Choosing N-representability conditions beyond P, Q and G: 6 electrons in 6 orbitals of formaldonitrone with its C–H5 bond stretched to 2.35 Å

Formaldonitrone (CH₃NO, SMILES C=[NH+][O-]), with its C–H5 bond stretched from 1.07 to 2.35 Å. Bond lengths in Å: C–N 1.29; N–O 1.24; C–H4 1.08. We keep 6 electrons in 6 localized RHF/6-31G* orbitals, and freeze the other 18. Filled in the mean field: 1 = σ(C–H5), 2 = σ(C–H4), 3 = π(C–N). Empty: 4 = π*(C–N–O), 5 = σ*(C–H5), 6 = σ*(C–H4).

H = Σ h_pq E_pq + ½ Σ (pq|rs)(E_pq E_rs − δ_qr E_ps), where E_pq = a_p†a_q + b_p†b_q, and a and b annihilate up and down electrons. Our bounds are for this finite model, defined by these rounded integrals, with h_pq = h_qp, (pq|rs) = (qp|rs) = (rs|pq) and all others zero. Repulsion integrals under 10 were replaced by their mean field. All energies are in millihartree.
h11 = −2065, h22 = −2860, h33 = −2379, h44 = −1990, h55 = −1985, h66 = −1862, h12 = −35, h15 = −466, h16 = −14, h25 = −25, h26 = −266, h34 = −234, h56 = −9
(11|11) = 432, (11|22) = 327, (11|33) = 293, (11|44) = 294, (11|55) = 446, (11|66) = 313, (22|22) = 705, (22|33) = 377, (22|44) = 394, (22|55) = 347, (22|66) = 644, (33|33) = 518, (33|44) = 488, (33|55) = 314, (33|66) = 363, (44|44) = 495, (44|55) = 317, (44|66) = 375, (55|55) = 486, (55|66) = 333, (66|66) = 649
(12|12) = 24, (14|14) = 12, (15|15) = 176, (16|16) = 20, (23|23) = 21, (24|24) = 32, (25|25) = 23, (26|26) = 149, (34|34) = 142, (36|36) = 11, (45|45) = 13, (46|46) = 17, (56|56) = 18
(11|12) = 28, (11|16) = −16, (11|25) = 24, (11|26) = 53, (11|34) = 56, (22|12) = −30, (22|15) = 134, (22|16) = 40, (22|25) = −24, (22|26) = 31, (22|34) = 103, (22|56) = −10, (33|15) = 110, (33|16) = −12, (33|26) = 71, (33|34) = −49, (33|56) = −31, (44|15) = 114, (44|26) = 77, (44|34) = −35, (44|56) = −25, (55|12) = 26, (55|16) = −20, (55|25) = 22, (55|26) = 70, (55|34) = 60, (66|12) = −34, (66|15) = 127, (66|16) = 40, (66|25) = −23, (66|26) = −15, (66|34) = 89, (66|56) = −12
(12|25) = 22, (12|26) = 26, (13|14) = 10, (13|45) = 10, (14|24) = 11, (14|45) = 12, (15|26) = 41, (15|34) = 36, (15|56) = −22, (16|26) = −25, (16|56) = 13, (23|24) = 25, (23|36) = 13, (23|46) = 16, (24|36) = 15, (24|46) = 20, (25|26) = 12, (25|56) = 11, (26|34) = 33, (26|56) = −17, (35|45) = 10, (36|46) = 13

How cheaply can we bound the energy E of the lowest singlet to within 1.5? The variational 2-RDM (two-electron reduced density matrix) lower bound, or bootstrap, is a semidefinite program. Its unknowns are the one- and two-body moments (expectation values), and it minimizes ⟨H⟩ under conditions that the true state meets. The moments that it finds, the minimizer, need not be those of any state. They can be taken real, and averaged over spin rotations and the changes of orbitals' signs that leave H unchanged. We start with the sum rules ⟨N⟩ = 6, ⟨E_pq N⟩ = 6⟨E_pq⟩ and ⟨S²⟩ = 0, and with ⟨O†O⟩ ≥ 0 for every O that removes two electrons (the P condition), adds two (Q) or moves one (G). At each step we try further conditions, going on to larger ones, up to a limit, if none gains much. We shortlist them by their results, and from that list keep the cheapest that meets the target, or else the cheapest that gains at least two thirds as much as the best.

For orbital 1, say, α1 = a1†a1, β1 = b1†b1, α1′ = 1 − α1, n1 = E11, m1 = 2 − n1, S1 is its spin, and z1, s1 and d1 project on zero, single and double occupation. A configuration lists the number of electrons in each orbital. The upper bound comes from a truncated configuration-interaction (CI) trial state, here multireference CISD (up to two electrons moved from 222000 or 022020), at −9170.14. Its main configurations, with their weights rounded down, are 222000 82.7%, 022020 13.0%, 220200 2.3%, 202002 0.51%, 020220 0.39%, 022011 0.27%. We build several such states with the help of full CI, which is affordable here, and pick one with a small error. Full CI also guides the search, by showing how much is left to gain. Numbers are computed in floating point unless they are called proved. Proved bounds are rounded outwards. Unproved energies and gains can be off by 1 in their last digit, as we round them so that they add up. Working uses the printed numbers, an expectation value given without working uses the unrounded moments, and a 0 may be a small number rounded.

Step 1. P, Q and G give −9177.02, which leaves a gap of 6.88. We show a few of the moments, rounded, in units of 10⁻⁴. We mostly pick ones that differ a lot from the trial state's, or that a test below depends on.
moment | meaning | trial state | minimizer
m1n5 | holes in σ(C–H5) times electrons in σ*(C–H5) | 5516 | 5580
m1n6 | holes in σ(C–H5) times electrons in σ*(C–H4) | 121 | 193
m2n4 | holes in σ(C–H4) times electrons in π*(C–N–O) | 27 | 188
m3n4 | holes in π(C–N) times electrons in π*(C–N–O) | 1139 | 1380
n4n5 | electrons in π*(C–N–O) times electrons in σ*(C–H5) | 184 | 404
E62² | a pair from σ(C–H4) to σ*(C–H4) | −1520 | −1747
E31E54 | electrons from σ(C–H5) to π(C–N) and from π*(C–N–O) to σ*(C–H5) | −406 | −964
Against the trial state, the minimizer changes the terms of H that move no electrons by +9.8. Among the others, it saves most on moving a pair from σ(C–H4) to σ*(C–H4) (−3.4), then a pair from π(C–N) to π*(C–N–O) (−3.3), then two electrons from σ(C–H5) and π(C–N) to π*(C–N–O) and σ*(C–H5) (−2.9).
With K = n4 + n5 + n6 electrons excited, ⟨K(K − 1)⟩/⟨K⟩ would be 1 for double excitations alone. It is 1.12 in the trial state and 1.33 in the minimizer, whose excitations come in larger bunches.

To find the numbered tests, we scan thousands of simple inequalities at the minimizer, and pick a few that it breaks, favouring short ones with a large estimated gain. For contrast, we sometimes add one that it meets.

Erdahl's T1 condition is ⟨O†O + OO†⟩ ≥ 0 for any sum O of products of three annihilators. The three-body terms cancel.
(1) This tests the amplitude for moving two electrons from σ(C–H4) and π*(C–N–O) to π(C–N) and σ*(C–H4) with the T1 operators u = b2a3a4, v = b1a2a6 and w = a3b3a6, writing (u,v) for ⟨u†v + vu†⟩.
(u,u) = ⟨β2α3α4 + β2′α3′α4′⟩ = ⟨½ n4 + ¼ m2m3 − ¼ m2n4 − ¼ m3n4 − ⅓ S2·S3 − ⅓ S2·S4 + ⅓ S3·S4⟩ = ½(707) + ¼(133) − ¼(188) − ¼(1380) − ⅓(−8) − ⅓(5) + ⅓(−10) ≈ −7.6, which is already impossible
(v,v) = ⟨β1α2α6 + β1′α2′α6′⟩ = ⟨½ n6 + ¼ m1m2 − ¼ m1n6 − ¼ m2n6 − ⅓ S1·S2 − ⅓ S1·S6 + ⅓ S2·S6⟩ = ½(238) + ¼(164) − ¼(193) − ¼(388) − ⅓(1) − ⅓(−5) + ⅓(−6) ≈ 14.1
(w,w) = ⟨α3β3α6 + α3′β3′α6′⟩ = ⟨½ n6 + z3 − ½ m3n6⟩ = ½(238) + 333 − ½(119) = 392.5
(u,v) = 0
(u,w) = ⟨−a6†b3†b2a4⟩ = ⟨−⅓ E32E64 − ⅙ E62E34⟩ = −⅓(−281) − ⅙(156) ≈ 68
(v,w) = ⟨−a3†b3†b1a2⟩ = ⟨−½ E31E32⟩ = −½(108) = −54
For O = 5u − 2v − w, (O,O) = 25(−7.6) + 4(14.1) + 392.5 − 20(0) − 10(68) + 4(−54) ≈ −637, which is impossible. The trial state gives 151.

(2) Let T = S2 + S3 + S4, the spin of σ(C–H4), π(C–N) and π*(C–N–O), and X = s3 − s2 − s4. If just 3 is singly occupied, X = 1 and a spin is left over, so T² ≥ ¾. Otherwise X ≤ 0. So T² ≥ ¾X.
⟨T² − ¾X⟩ = ⟨(3/2) s2 + (3/2) s4 + 2 S2·S3 + 2 S2·S4 + 2 S3·S4⟩ = (3/2)(11) + (3/2)(12) + 2(−8) + 2(5) + 2(−10) = 8.5, so it holds. The trial state gives 55.

T2 is like T1, but for products of a creator followed by two annihilators.
(3) This tests the amplitude for moving two electrons from σ(C–H5) and π*(C–N–O) to π(C–N) and σ*(C–H5) with the T2 operators u = E45a1 and v = E31a1.
(u,u) = ⟨n5 + ½ m1n4 − ½ m1n5 − ½ n4n5 − 2 S4·S5⟩ = 2809 + ½(397) − ½(5580) − ½(404) − 2(−2) = 19.5
(v,v) = ⟨½ m3 + z1 − ½ m1m3⟩ = ½(706) + 1401 − ½(369) = 1569.5
(u,v) = ⟨½ E31E54⟩ = ½(−964) = −482
For O = 4u + v, (O,O) = 16(19.5) + 1569.5 + 8(−482) = −1974.5, which is impossible. The trial state gives 622. Mixing in 1974.5/2596.5 ≈ 76% of the trial state would repair it, so alone it can close at most that much of the gap.

(4) An odd number of electrons in σ(C–H5), σ*(C–H5) and σ*(C–H4) leaves a net spin. With Y = m1 − n5 − n6 + 1 and T = S1 + S5 + S6, Y + 2Tz is odd, so its square is at least 1, and averaging over rotations gives 3Y² + 4T² ≥ 3.
⟨Y²⟩ = ⟨1 + 3 m1 − n5 − n6 + 2 z1 + 2 d5 + 2 d6 − 2 m1n5 − 2 m1n6 + 2 n5n6⟩ = 10000 + 3(2835) − 2809 − 238 + 2(1401) + 2(1382) + 2(95) − 2(5580) − 2(193) + 2(113) = 9894
⟨T²⟩ = ⟨¾ s1 + ¾ s5 + ¾ s6 + 2 S1·S5 + 2 S1·S6 + 2 S5·S6⟩ = ¾(33) + ¾(44) + ¾(48) + 2(−7) + 2(−5) + 2(−23) = 23.75
⟨3Y² + 4T² − 3⟩ = 3(9894) + 4(23.75) − 30000 = −223, which is impossible. The trial state gives 69.

Braces limit O to some orbitals. Three sets in braces give the orbitals for each of O's three factors. Doublet or quartet limits O to that spin. We can ask that a few orbitals have a positive reduced density matrix, with only the electron numbers and spins that the other orbitals can complete. Its higher moments are new unknowns, shared with any other condition on those orbitals.
A condition's cost is its number of Lagrange multipliers: one for an equation or inequality, and r(r + 1)/2 for each spin block with r rows, which makes 2034 for P, Q and G. Its least eigenvalue is that of its matrix at the current minimizer, in the moments' units, with a row for each distinct product of operators. Its gain is the rise in the bound when we add it and solve again. A density matrix has a row for each allowed state. Higher moments are chosen to make the least eigenvalue as large as possible, even where kept conditions share them.
To search for good orbitals for a type of condition, we estimate the gains of many choices, solve with up to three of the most promising, and list the best. Other candidates may just take the orbitals of a numbered test. In all we solve with 18 conditions, and list 8.
condition | cost | least eigenvalue | gain
(3) alone | 1 | – | 0.40
quartet T2 on {2,6} | 3 | −1.4 | 0.02
(1) with any coefficients | 6 | −21 | 0.27
doublet T2 on {3,4}†{4}{1,5} | 36 | −106 | 0.75
T2 on {2,6} | 39 | −1.4 | 0.02
density matrix of {1,5,6} | 105 | −1.4 | 0.29
density matrix of {1,2,6} | 105 | −1.8 | 0.41
T1 on {4}{1,3,5}{2,3,4} | 120 | −64 | 0.97
We keep doublet T2 on {3,4}†{4}{1,5}, and the gap falls to 6.13.

Step 2.
moment | meaning | trial state | minimizer
z2 | σ(C–H4) empty | 67 | 100
m2m3 | holes in σ(C–H4) times holes in π(C–N) | 14 | 149
m2n4 | holes in σ(C–H4) times electrons in π*(C–N–O) | 27 | 194
m3n4 | holes in π(C–N) times electrons in π*(C–N–O) | 1139 | 1348
E62² | a pair from σ(C–H4) to σ*(C–H4) | −1520 | −1726

(5) The spin of π*(C–N–O) can couple to σ(C–H4) only while that holds one electron, and S2·S4 is −¾ in a singlet and ¼ in a triplet. So S2·S4 ≤ ¼ s2.
⟨¼ s2 − S2·S4⟩ = ¼(12) − 10 = −7, which is impossible. The trial state gives 5.9.

(6) This tests the amplitude for moving two electrons from σ(C–H4) and π*(C–N–O) to π(C–N) and σ*(C–H4) with the T1 operators u = b2a3a4, v = a2b3a4 and w = a3b3a6.
(u,u) = ⟨β2α3α4 + β2′α3′α4′⟩ = ⟨½ n4 + ¼ m2m3 − ¼ m2n4 − ¼ m3n4 − ⅓ S2·S3 − ⅓ S2·S4 + ⅓ S3·S4⟩ = −3, which is already impossible
(v,v) = ⟨α2β3α4 + α2′β3′α4′⟩ = ⟨½ n4 + ¼ m2m3 − ¼ m2n4 − ¼ m3n4 − ⅓ S2·S3 + ⅓ S2·S4 − ⅓ S3·S4⟩ = 12
(w,w) = ⟨α3β3α6 + α3′β3′α6′⟩ = ⟨½ n6 + z3 − ½ m3n6⟩ = 381
(u,v) = ⟨−a2†b3†b2a3⟩ = ⟨⅔ S2·S3⟩ = −6
(u,w) = ⟨−a6†b3†b2a4⟩ = ⟨−⅓ E32E64 − ⅙ E62E34⟩ = 72
(v,w) = ⟨a3†a6†a4a2⟩ = ⟨⅙ E32E64 − ⅙ E62E34⟩ = −76
For O = 4u − v − w, (O,O) = 16(−3) + 12 + 381 − 8(−6) − 8(72) + 2(−76) = −335, which is impossible. The trial state gives 139. So alone it can close at most 335/474 ≈ 71% of the gap.

(7) This tests the amplitude for moving two electrons from σ(C–H4) and π*(C–N–O) to π(C–N) and σ*(C–H4) with the T2 operators u = E32a6, v = E46a6 and w = E32a1.
(u,u) = ⟨m2 − ½ m2m3 − ½ m2n6 + ½ m3n6 − 2 S2·S3⟩ = 211 − ½(149) − ½(386) + ½(133) − 2(−9) = 28
(v,v) = ⟨½ n4 + d6 − ½ n4n6⟩ = ½(700) + 94 − ½(170) = 359
(w,w) = ⟨m3 + ½ m1m2 − ½ m1m3 − ½ m2m3 − 2 S2·S3⟩ = 689 + ½(158) − ½(224) − ½(149) − 2(−9) = 599.5
(u,v) = ⟨½ E32E64⟩ = ½(−295) = −147.5
(u,w) = ⟨−½ E61m2 + ½ E61m3⟩ = −½(0) + ½(−243) = −121.5
(v,w) = 0
For O = 5u + 2v + w, (O,O) = 25(28) + 4(359) + 599.5 + 20(−147.5) + 10(−121.5) + 4(0) = −1429.5, which is impossible. The trial state gives 1128. So alone it can close at most 1429.5/2557.5 ≈ 56% of the gap.

We solve with 33 conditions, and list 12. From a long list like this one we also drop some at random, but never the best of all.
condition | cost | least eigenvalue | gain
(7) alone | 1 | – | 0.24
(6) alone | 1 | – | 0.13
(7) with any coefficients | 6 | −49 | 0.24
(6) with any coefficients | 6 | −19 | 0.13
density matrix of {2,4} | 15 | −3.5 | 0.06
(5) for every choice of orbitals | 30 | – | 0.09
T1 on {4}{1,3,5}{2,3,4} | 120 | −25 | 0.24
doublet T2 on {2,6}†{2,6}{3,4} | 136 | −40 | 0.52
T1 on {1,2,5,6} | 220 | −35 | 0.89
doublet T2 on {2,5,6}†{2,6}{3,4} | 300 | −41 | 0.66
quartet T2 on {2,3}†{2,4,6}{1,3,4,5,6} | 300 | −20 | 0.63
T1 on {2,3}{1,3,4}{3,4,6} | 345 | −31 | 1.04
We keep T1 on {1,2,5,6}, and the gap falls to 5.24.

Step 3.
moment | meaning | trial state | minimizer
m2n4 | holes in σ(C–H4) times electrons in π*(C–N–O) | 27 | 187
n4n6 | electrons in π*(C–N–O) times electrons in σ*(C–H4) | 14 | 152
E62² | a pair from σ(C–H4) to σ*(C–H4) | −1520 | −1692
E61n4 | an electron from σ(C–H5) to σ*(C–H4), times electrons in π*(C–N–O) | −1 | −214
E51E43 | electrons from σ(C–H5) to σ*(C–H5) and from π(C–N) to π*(C–N–O) | −722 | −1177

(8) This tests the amplitude for moving two electrons from σ(C–H4) and π*(C–N–O) to π(C–N) and σ*(C–H4) with the T1 operators u = a2b4a6, v = a1a2b4, w = a2a4b6 and x = a3a6b6.
(u,u) = ⟨α2β4α6 + α2′β4′α6′⟩ = ⟨½ m2 − ¼ m2n4 − ¼ m2n6 + ¼ n4n6 − ⅓ S2·S4 + ⅓ S2·S6 − ⅓ S4·S6⟩ = −1, which is already impossible
(v,v) = ⟨α1α2β4 + α1′α2′β4′⟩ = ⟨½ n4 + ¼ m1m2 − ¼ m1n4 − ¼ m2n4 + ⅓ S1·S2 − ⅓ S1·S4 − ⅓ S2·S4⟩ = 258
(w,w) = ⟨α2α4β6 + α2′α4′β6′⟩ = ⟨½ m2 − ¼ m2n4 − ¼ m2n6 + ¼ n4n6 + ⅓ S2·S4 − ⅓ S2·S6 − ⅓ S4·S6⟩ = 11
(x,x) = ⟨α3α6β6 + α3′α6′β6′⟩ = ⟨½ m3 + d6 − ½ m3n6⟩ = 364
(u,v) = ⟨−a6†a1α2′ + a6†a1β4⟩ = ⟨−⅙ E61m2 + ⅓ E61n4 − ⅙ E62E21 + ⅙ E41E64⟩ = −57
(u,w) = ⟨−a4†b6†b4a6⟩ = ⟨⅔ S4·S6⟩ = −6
(u,x) = ⟨−a3†b6†b4a2⟩ = ⟨−⅓ E32E64 − ⅙ E62E34⟩ = 67
(v,w) = ⟨−a4†b6†b4a1⟩ = ⟨−⅙ E61n4 − ⅓ E41E64⟩ = 5
(v,x) = 0
(w,x) = ⟨a3†a6†a4a2⟩ = ⟨⅙ E32E64 − ⅙ E62E34⟩ = −75
For O = 5u + v − w − x, (O,O) = 25(−1) + 258 + 11 + 364 + 10(−57) − 10(−6) − 10(67) − 2(5) − 2(0) + 2(−75) = −732, which is impossible. The trial state gives 369. So alone it can close at most 732/1101 ≈ 66% of the gap.

T2′ extends T2 by letting each of its two squares add its own single annihilators, on any of the same orbitals, to O.
We solve with 28 conditions, and list 12.
condition | cost | least eigenvalue | gain
(8) alone | 1 | – | 0.25
T2 on {2,4} | 39 | −5.5 | 0.01
quartet T2 on {2,3,4} | 45 | −12 | 0.12
density matrix of {1,2,4} | 105 | −1.8 | 0.25
T1 on {1,6}{2,3}{4,6} | 126 | −32 | 0.37
doublet T2 on {2,5,6}†{2,6}{3,4} | 300 | −32 | 0.62
T1 on {2,3}{1,3,4}{3,4,6} | 345 | −28 | 0.82
T1 on {3}{1,2,3,4}{2,4,5,6} | 345 | −27 | 0.76
T2′ on {1,2,3}†{2,3}{4,6} | 673 | −26 | 0.63
T1 on {1,2,3,4,6} | 875 | −38 | 1.51
T1 on {3,4}{1,2,3,6}{2,3,4,5} | 885 | −40 | 1.73
doublet T2 on {2,5,6}†{2,3,4}{3,4,6} | 903 | −32 | 0.64
We keep T1 on {1,2,3,4,6}, and the gap falls to 3.73.

Step 4.
moment | meaning | trial state | minimizer
m1n4 | holes in σ(C–H5) times electrons in π*(C–N–O) | 188 | 374
m1n5 | holes in σ(C–H5) times electrons in σ*(C–H5) | 5516 | 5602
n4n6 | electrons in π*(C–N–O) times electrons in σ*(C–H4) | 14 | 126
E43² | a pair from π(C–N) to π*(C–N–O) | −3253 | −3399
E51E43 | electrons from σ(C–H5) to σ*(C–H5) and from π(C–N) to π*(C–N–O) | −722 | −1041
Against the trial state, the minimizer changes the terms of H that move no electrons by +7.1. Among the others, it saves most on moving two electrons from σ(C–H5) and π(C–N) to π*(C–N–O) and σ*(C–H5) (−2.3), then a pair from π(C–N) to π*(C–N–O) (−2.1), then a pair from σ(C–H4) to σ*(C–H4) (−1.5).

(9) This tests the amplitude for moving two electrons from σ(C–H5) and π*(C–N–O) to π(C–N) and σ*(C–H5) with the T1 operators u = a1a4b5, v = a1a4b6 and w = a3a5b5.
(u,u) = ⟨α1α4β5 + α1′α4′β5′⟩ = ⟨½ m1 − ¼ m1n4 − ¼ m1n5 + ¼ n4n5 + ⅓ S1·S4 − ⅓ S1·S5 − ⅓ S4·S5⟩ = 31
(v,v) = ⟨α1α4β6 + α1′α4′β6′⟩ = ⟨½ m1 − ¼ m1n4 − ¼ m1n6 + ¼ n4n6 + ⅓ S1·S4 − ⅓ S1·S6 − ⅓ S4·S6⟩ = 1339
(w,w) = ⟨α3α5β5 + α3′α5′β5′⟩ = ⟨½ m3 + d5 − ½ m3n5⟩ = 1554
(u,v) = ⟨−b6†b5α1′ + b6†b5α4⟩ = ⟨−⅓ E65m1 + ⅓ E65n4 + ⅙ E61E15 + ⅙ E45E64⟩ = −191
(u,w) = ⟨a3†a5†a4a1⟩ = ⟨⅙ E31E54 − ⅙ E51E34⟩ = −205
(v,w) = 0
For O = 8u + v + w, (O,O) = 64(31) + 1339 + 1554 + 16(−191) + 16(−205) + 2(0) = −1459, which is impossible. The trial state gives 744. So alone it can close at most 1459/2203 ≈ 66% of the gap.

We solve with 22 conditions, and list 11.
condition | cost | least eigenvalue | gain
(9) alone | 1 | – | 0.25
T2 on {1,2} | 39 | 12 | 0.00
T1 on {1,3}{4,5}{5,6} | 126 | −27 | 0.31
T1 on {1,5}{3,4}{1,5,6} | 157 | −34 | 0.43
quartet T2 on {2,4,5,6} | 300 | −39 | 0.26
T2 on {1,5,6}†{3,4}{1,5,6} | 837 | −44 | 0.39
density matrix of {2,4,5,6} | 860 | −1.2 | 0.41
T1 on {1,3,4,5,6} | 875 | −37 | 0.56
quartet T2 on {1,3,4,5,6} | 1275 | −46 | 0.66
density matrices of {1,4,5,6} and {2,4,5,6} | 1720 | −1.3 | 0.58
quartet T2 on {2,3,4,6}†{1,3,4,5,6}{2,3,4,5,6} | 1830 | −25 | 1.04
We keep quartet T2 on {2,3,4,6}†{1,3,4,5,6}{2,3,4,5,6}, and the gap falls to 2.69.

Step 5.
moment | meaning | trial state | minimizer
m3 | holes in π(C–N) | 587 | 648
n4 | electrons in π*(C–N–O) | 595 | 657
m3n4 | holes in π(C–N) times electrons in π*(C–N–O) | 1139 | 1239
E51E34 | electrons from σ(C–H5) to σ*(C–H5) and from π*(C–N–O) to π(C–N) | 390 | 545
E51E43 | electrons from σ(C–H5) to σ*(C–H5) and from π(C–N) to π*(C–N–O) | −722 | −996

(10) This tests the amplitude for moving two electrons from σ(C–H5) and π*(C–N–O) to π(C–N) and σ*(C–H5) with the T1 operators u = a1a3b5, v = b1a3a5, w = a3b3a4 and x = a1b1a4.
(u,u) = ⟨α1α3β5 + α1′α3′β5′⟩ = ⟨½ n5 + ¼ m1m3 − ¼ m1n5 − ¼ m3n5 + ⅓ S1·S3 − ⅓ S1·S5 − ⅓ S3·S5⟩ = 7
(v,v) = ⟨β1α3α5 + β1′α3′α5′⟩ = ⟨½ n5 + ¼ m1m3 − ¼ m1n5 − ¼ m3n5 − ⅓ S1·S3 − ⅓ S1·S5 + ⅓ S3·S5⟩ = 25
(w,w) = ⟨α3β3α4 + α3′β3′α4′⟩ = ⟨½ n4 + z3 − ½ m3n4⟩ = 9
(x,x) = ⟨α1β1α4 + α1′β1′α4′⟩ = ⟨½ n4 + z1 − ½ m1n4⟩ = 1644
(u,v) = ⟨−a1†b5†b1a5⟩ = ⟨⅔ S1·S5⟩ = −7
(u,w) = ⟨a1†b5†b3a4⟩ = ⟨⅙ E13E54 + ⅓ E53E14⟩ = −8
(u,x) = ⟨−a3†b5†b1a4⟩ = ⟨−⅙ E31E54 − ⅓ E51E34⟩ = −91
(v,w) = ⟨−a5†b1†b3a4⟩ = ⟨−⅓ E13E54 − ⅙ E53E14⟩ = 9
(v,x) = ⟨−a3†a5†a4a1⟩ = ⟨−⅙ E31E54 + ⅙ E51E34⟩ = 182
(w,x) = ⟨a3†b3†b1a1⟩ = ⟨½ E31²⟩ = −22
For O = 6u − 6v + 6w + x, (O,O) = 36(7) + 36(25) + 36(9) + 1644 − 72(−7) + 72(−8) + 12(−91) − 72(9) − 12(182) + 12(−22) = −1140, which is impossible. The trial state gives 942. So alone it can close at most 1140/2082 ≈ 55% of the gap.

We solve with 12 conditions, and list 8.
condition | cost | least eigenvalue | gain
(10) alone | 1 | – | 0.01
T1 on {1,3}{1,3}{4,5} | 39 | −11 | 0.01
doublet T2 on {1,3,4}†{1,4}{1,3,5} | 561 | −15 | 0.07
T2 on {1,2,5,6}†{1,5}{3,4} | 664 | −9.0 | 0.07
density matrix of {1,2,5,6} | 860 | −0.24 | 0.33
quartet T2 on {1,3,4,5,6} | 1275 | −17 | 0.16
all of T1 | 2695 | −20 | 0.60
T2 on {1,2,3,4,5,6}†{1,3}{1,4,5,6} | 4998 | −25 | 0.31
We keep all of T1, and the gap falls to 2.09.

Step 6.
moment | meaning | trial state | minimizer
m1m3 | holes in σ(C–H5) times holes in π(C–N) | 183 | 91
m3n5 | holes in π(C–N) times electrons in σ*(C–H5) | 183 | 87
n4n5 | electrons in π*(C–N–O) times electrons in σ*(C–H5) | 184 | 85
E43² | a pair from π(C–N) to π*(C–N–O) | −3253 | −3395
E62² | a pair from σ(C–H4) to σ*(C–H4) | −1520 | −1602

We solve with 10 conditions, and list 6.
condition | cost | least eigenvalue | gain
density matrix of {1,2,5,6} | 860 | −0.11 | 0.13
T2 on {1,2,5,6} | 2380 | −1.3 | 0.00
quartet T2 on {1,2,3,4,6}†{1,3,4,5,6}{2,3,4,5,6} | 2850 | −1.7 | 0.07
T2 on {1,2,3,4,5,6}†{1,5}{1,3,4,5,6} | 5559 | −16 | 0.27
T2 on {1,2,3,4,5,6}†{1,3,4,5,6}{1,3,4,5,6} | 13155 | −16 | 0.36
T2′ on {1,3,4,5,6}†{1,2,3,4,5}{1,3,4,5,6} | 19503 | −22 | 0.72
We keep T2′ on {1,3,4,5,6}†{1,2,3,4,5}{1,3,4,5,6}, and the gap falls to 1.37.

These six additions cost 25159, and meet the target. Leaving out each addition in turn would lose 0.00, 0.00, 0.00, 0.01, 0.13 and 0.72. For comparison, P, Q and G would leave 2.26 with all of T1 at a cost of 2695, or 1.10 with all of T2′ at a cost of 30201.

For the conditions that we kept, the Lagrange multipliers write H as a constant plus terms with nonnegative expectation values (a sum-of-squares certificate, too long to print). Rounding them and the trial state, checking in exact arithmetic and rounding the result outwards proves −9171.52 ≤ E ≤ −9170.13.
Evaluating the certificate in the trial state shows where the remaining gap is, rounded so as to add up: 0.13 in P, 0.08 in Q, 0.54 in G, 0.02 in quartet T2 on {2,3,4,6}†{1,3,4,5,6}{2,3,4,5,6}, 0.11 in all of T1 and 0.49 in T2′ on {1,3,4,5,6}†{1,2,3,4,5}{1,3,4,5,6}. The other conditions have under 0.01 each. Full CI gives −9171.10, so 0.96 of the gap is the trial state's own error.